The 2pπ level of PN²¹⁺ at R = 0.3 bohr

An electron in ℝ³ has H = −½Δ − 15/r_A − 7/r_B in atomic units, with A and B fixed 0.3 apart. In ξ = (r_A+r_B)/0.3 and η = (r_B−r_A)/0.3, 2pπ has axial angular momentum m = 1, no node in ξ and no node in η. We enclose the 2pπ eigenvalue E.

Bounds are rounded outwards (lower ones down, upper ones up). Gaps and percentages come from the printed numbers, unless stated otherwise.

At R = 0 the level is the 2p state of charge 22, at −121/2. At large R, 2pπ becomes A's n = 2 parabolic state with n₁ = 0, n₂ = 0, at −225/8.

With E = −(200/9)p², 2r_Ar_B(H−E) splits into
X = −∂(ξ²−1)∂ + 1/(ξ²−1) + p²(ξ²−1) − 6.6ξ on ξ > 1 and Y = −∂(1−η²)∂ + 1/(1−η²) + p²(1−η²) − 2.4η on |η| < 1.
Let α be X's lowest eigenvalue, and β Y's lowest. Both grow with p, and they cancel at the p of 2pπ. So any p and λ with α ≥ λ ≥ −β prove E ≥ −(200/9)p², and the reverse inequalities prove the reverse.

For a lower bound take p = 1.47 and λ = −3.3, and put ν = 6.6/2p = 110/49 and x = 2.94(ξ−1). Expand in Laguerre functions, f = √x e^(−x/2) Σ cₖLₖ⁽¹⁾(x), whose squared norms go as the binomials C(k+1,1). X is the diagonal 5.88(k+1) − ν(ν−1) − 6.6, plus D†D with D = x d/dx + x/2 − 61/49, minus 1.47/(x+5.88). D†D is a sum of squares that link neighbouring k. The last term is −1/4 plus more squares, since f²x/(x+5.88) is the minimum of (f−d)² + xd²/5.88 over a second series d with coefficients dₖ. Dropping the squares that reach k ≥ 2 can only lower X + 3.3. It leaves a diagonal tail ≥ 11.2 and this form, exact in the proof and rounded here:
−0.4647c₀² + 10.83c₁² + (0.7449c₀ + 2c₁)² + 0.25(c₀ − d₀)² + 0.5(c₁ − d₁)² + 0.08503(d₀ − d₁)².
Gaussian elimination, here and below on the exact form, gives the pivots 0.335 (d₀), 0.154 (c₀), 0.537 (d₁), 0.861 (c₁). Each negative one counts an eigenvalue under λ, and with no negative pivot, α ≥ −3.3.

On series Σ (2l+1)uₗPₗ⁽¹⁾(η) of associated Legendre functions, Y − 3.3 has the form Σ C(l+1,2)[(2l+1)(l²+l−5.7)uₗ² + 2.4(l+2)(uₗ−uₗ₊₁)² + 2.1609(l+2)(l+3)(uₗ−uₗ₊₂)²/(2l+3)]. Dropping the squares that reach l ≥ 5 leaves a tail ≥ 24.3 and this symmetric 4×4 band matrix:
l | diagonal | to l+1 | to l+2 | pivot
1 | 1.286 | −7.2 | −5.186 | 1.29
2 | 59.02 | −28.8 | −18.52 | 18.7
3 | 370.6 | −72 | – | 171
4 | 1378 | – | – | 1262
With no negative pivot, β ≥ 3.3 and E ≥ −(200/9)(1.47)² ≥ −48.02.

For an upper bound keep every square, but set the coefficients with k ≥ 2 or l ≥ 5 to zero, which can only raise α and β. At p = 1.46, λ = −3.35 and ν = 165/73, X + 3.35 gives
−0.5086c₀² + 10.66c₁² + (0.7603c₀ + 2c₁)² + 2(−0.2397c₁)² + 0.25(c₀ − d₀)² + 0.5(c₁ − d₁)² + 0.08562(d₀ − d₁)² + 0.2568d₁²,
which is about −0.53 at (d₀, c₀, d₁, c₁) = (6, 8, 0, −1), so α < −3.35. Y − 3.35 gives Σ C(l+1,2)[(2l+1)(l²+l−5.75)uₗ² + 2.4(l+2)(uₗ−uₗ₊₁)² + 2.1316(l+2)(l+3)(uₗ−uₗ₊₂)²/(2l+3)], which is about −5.4 at (u₁, u₂, u₃, u₄) = (36, 5, 1, 0). So β < 3.35 and E < −47.36.

Keeping N Laguerre and L Legendre terms, and tuning p, gives these bounds on E. The spreads are the distances between the two bounds on α, and on β, at the true p.
N | L | α spread | β spread | lower | upper | gap/(−E) | time
0 | 0 | – | – | −93.9 | none | – | 6 ms
2 | 2 | 0.001 | 2 | −65.8 | −47.1 | 39% | 9 ms
2 | 4 | 0.001 | 0.008 | −47.602 | −47.542 | 0.13% | 8 ms
3 | 6 | 3×10⁻⁵ | 4×10⁻⁶ | −47.54552 | −47.54526 | 0.00055% | 10 ms
4 | 8 | 2×10⁻⁶ | 5×10⁻¹⁰ | −47.545350 | −47.545337 | 2.7×10⁻⁵% | 8 ms
5 | 8 | 2×10⁻⁷ | 5×10⁻¹⁰ | −47.5453424 | −47.5453413 | 2.3×10⁻⁶% | 8 ms
The first row, with no squares, solves 4p + 3.3/p − 10.89/p² = 7.25. With long cuts but one whole group of squares omitted, the bound is −63.7 without p²(1−η²) (34% too low), −62.6 without 2.4(1−η) (32% too low), −50.1 without D†D (5.4% too low) and −47.99 without the differences of the dₖ (0.94% too low).

Uncertified, the eigenfunctions of X and Y for 2pπ have ⟨ξ⟩ = 1.827, ⟨ξ²⟩ = 3.659, ⟨η⟩ = 0.270 and ⟨η²⟩ = 0.256. So ⟨1/r_A⟩ = (20/3)(1.827 + 0.270)/(3.659 − 0.256) = 4.11, ⟨1/r_B⟩ = (20/3)(1.827 − 0.270)/(3.659 − 0.256) = 3.05. Their unrounded values give ⟨−½Δ⟩ = 35.4 and, by the virial theorem, dE/dR = 40.

Stretching PN²¹⁺ in 2pπ, cuts that reach a gap of 0.01% before rounding give:
R | p | N | L | E
0.15 | 0.78 | 4 | 4 | [−54.699, −54.696]
0.3 | 1.5 | 3 | 5 | [−47.547, −47.545]
0.5 | 2.3 | 2 | 6 | [−41.346, −41.343]
0.8 | 3.4 | 2 | 7 | [−36.674, −36.669]
1.2 | 4.9 | 2 | 9 | [−33.886, −33.884]
2.5 | 9.8 | 2 | 12 | [−30.917, −30.914]